Certified bond orders and spin densities of the cation of heptafulvene in the Pariser–Parr–Pople model

The neutral parent is C₈H₈, with the SMILES C=C1C=CC=CC=C1. Its eight carbons, numbered in that order, have one π orbital each, and the eight bonds are 1–2–…–8 and 2–8. The Hamiltonian is H = −t Σ hᵢⱼ + U Σ nᵢ↑nᵢ↓ + Σ Vᵢⱼ(nᵢ − 1)(nⱼ − 1), where hᵢⱼ = Σσ (c†ᵢσ cⱼσ + h.c.) hops along a bond. Here t = 2.4 eV and U = 11.26 eV. The geometry is idealized as flat, with bonds of 1.4 Å, regular rings and radial bonds from the rings. The last sum has each pair of atoms once. At r Å apart, Vᵢⱼ is Ohno's form U/√(1 + (Ur/14.4)²) rounded to 0.01 eV, which at the shortest distances gives 7.59 eV at 1.40 Å, 5.35 eV at 2.37 Å and 5.09 eV at 2.523 Å.

Consider the lowest state of this finite lattice model with seven π electrons and total spin S = Sᶻ = 1/2, or the equal mixture if there are several. We bound its expectation values of 12 local operators X, such as h₃₄, Sᶻ₁, n₁↑n₁↓ and S₃·S₄. A bond's order is ⟨hᵢⱼ⟩/2.

Bounds are rounded outwards (lower ones down, upper ones up, after a tiny safety margin that can shift even round values). Ratios and percentages come from the printed numbers.

The Hückel levels are −5.019, −3.463, −2.993, −0.519, 1.068, 1.863, 4.325 and 4.737 eV, so seven free electrons leave an open shell, with one in the orbital at −0.519 eV. Atom by atom, the frontier orbital is (0.70, 0.15, −0.33, −0.22, 0.29, 0.29, −0.22, −0.33) at −0.519 eV. A Lanczos vector of spin 1/2 over 3920 determinants shows that the lowest doublet has ⟨H⟩ ≤ −19.1887 eV, against −18.2409 eV for the best determinant found, a correlation energy of 0.9478 eV. So that doublet's ⟨X⟩ lies between the least and greatest values over all moments that obey its ceiling on ⟨H⟩, make ⟨A†B⟩ a positive semidefinite matrix, and have ⟨A†Z⟩ = 0 for Z = Σnᵢ − 7 and the total Sᶻ − 1/2 and S⁺. They are also invariant under the symmetry (3↔8, 4↔7, 5↔6). A and B run over 1, cᵢσ, nᵢ, nᵢ↑nᵢ↓, cᵢ↑cᵢ↓ and the spins Sᵢ and the families below, together with adjoints, spin-rotated images and i ↔ j.

level | added | moments | ⟨H⟩ ≥ | room under the ceiling | room/correlation energy | seconds for all X
1 | nᵢ↓cᵢ↑ on the 8 atoms | 304 | −22.2674 | 3.0787 | 325% | 2.5
2 | c†ᵢσ cⱼσ′ and cᵢσ cⱼσ′ on the 8 bonds | 768 | −20.1844 | 0.9957 | 105% | 13
3 | Sᶻᵢcⱼ↑ + S⁻ᵢcⱼ↓ on the 8 bonds; nᵢcⱼ↑ on the 8 bonds | 1485 | −19.7357 | 0.5470 | 58% | 60
4 | stationarity conditions, ⟨[H, A†B]⟩ = 0, true of any eigenstate, for A and B of the form cᵢ↑ or nᵢ↓cᵢ↑ | 1585 | −19.7342 | 0.5455 | 58% | 78

Each end of each interval on ⟨X⟩ has its own verified certificate.

X | free electrons | level 1 | level 2 | level 3 | level 4 | symmetry-averaged trial state
h₁₂ | 1.300 | [−0.57, 1.99] | [0.28, 1.79] | [0.486, 1.666] | [0.656, 1.558] | 1.133
h₂₃ | 1.001 | [0.02, 1.42] | [0.53, 1.34] | [0.650, 1.270] | [0.697, 1.240] | 1.008
h₃₄ | 1.381 | [0.25, 1.90] | [0.80, 1.69] | [0.913, 1.596] | [0.922, 1.589] | 1.328
h₄₅ | 1.200 | [0.08, 1.91] | [0.60, 1.65] | [0.742, 1.537] | [0.747, 1.527] | 1.164
h₅₆ | 1.312 | [−0.37, 2.00] | [0.47, 1.80] | [0.685, 1.671] | [0.688, 1.658] | 1.277
h₃₄ − h₂₃ | 0.380 | [−1.04, 1.62] | [−0.42, 1.00] | [−0.255, 0.826] | [−0.237, 0.794] | 0.320
Sᶻ₁ | 0.245 | [−0.25, 0.51] | [−0.16, 0.49] | [−0.069, 0.466] | [−0.007, 0.418] | 0.313
Sᶻ₂ | 0.011 | [−0.24, 0.42] | [−0.18, 0.23] | [−0.144, 0.174] | [−0.094, 0.107] | −0.025
n₁↑n₁↓ | 0.108 | [−0.01, 0.53] | [−0.01, 0.26] | [−0.001, 0.185] | [0.003, 0.120] | 0.040
n₂↑n₂↓ | 0.227 | [−0.01, 0.76] | [0.01, 0.52] | [0.045, 0.427] | [0.086, 0.333] | 0.204
S₂·S₃ | −0.093 | [−0.66, 0.66] | [−0.37, 0.07] | [−0.278, 0.003] | [−0.269, −0.005] | −0.129
S₃·S₄ | −0.177 | [−0.66, 0.66] | [−0.47, −0.02] | [−0.392, −0.077] | [−0.389, −0.078] | −0.229

No level proves that bond 3–4 has a higher order than 2–3, that the interaction lowers ⟨n₁↑n₁↓⟩, that the interaction lowers ⟨S₃·S₄⟩ or that the spin density on atom 2 is negative, as in the trial state. Subtracting level 4's intervals of h₃₄ and h₂₃ would give [−0.318, 0.892], 1.17 times as wide as bounding the difference itself. Stationarity narrows the intervals by 1% for S₃·S₄ up to 37% for n₁↑n₁↓.

A worse trial state raises the ceiling. At level 3 the interval for h₂₃ then grows like this:

ceiling raised by | room | interval | width/√room
0 | 0.5470 | [0.650, 1.270] | 0.84
0.5 | 1.0470 | [0.484, 1.337] | 0.83
2 | 2.5470 | [0.112, 1.411] | 0.81
8 | 8.5470 | [−0.882, 1.415] | 0.79

From the first row to the third, the width goes as the room to the power 0.48, near the ½ expected if the least energy at fixed ⟨X⟩ is quadratic in ⟨X⟩.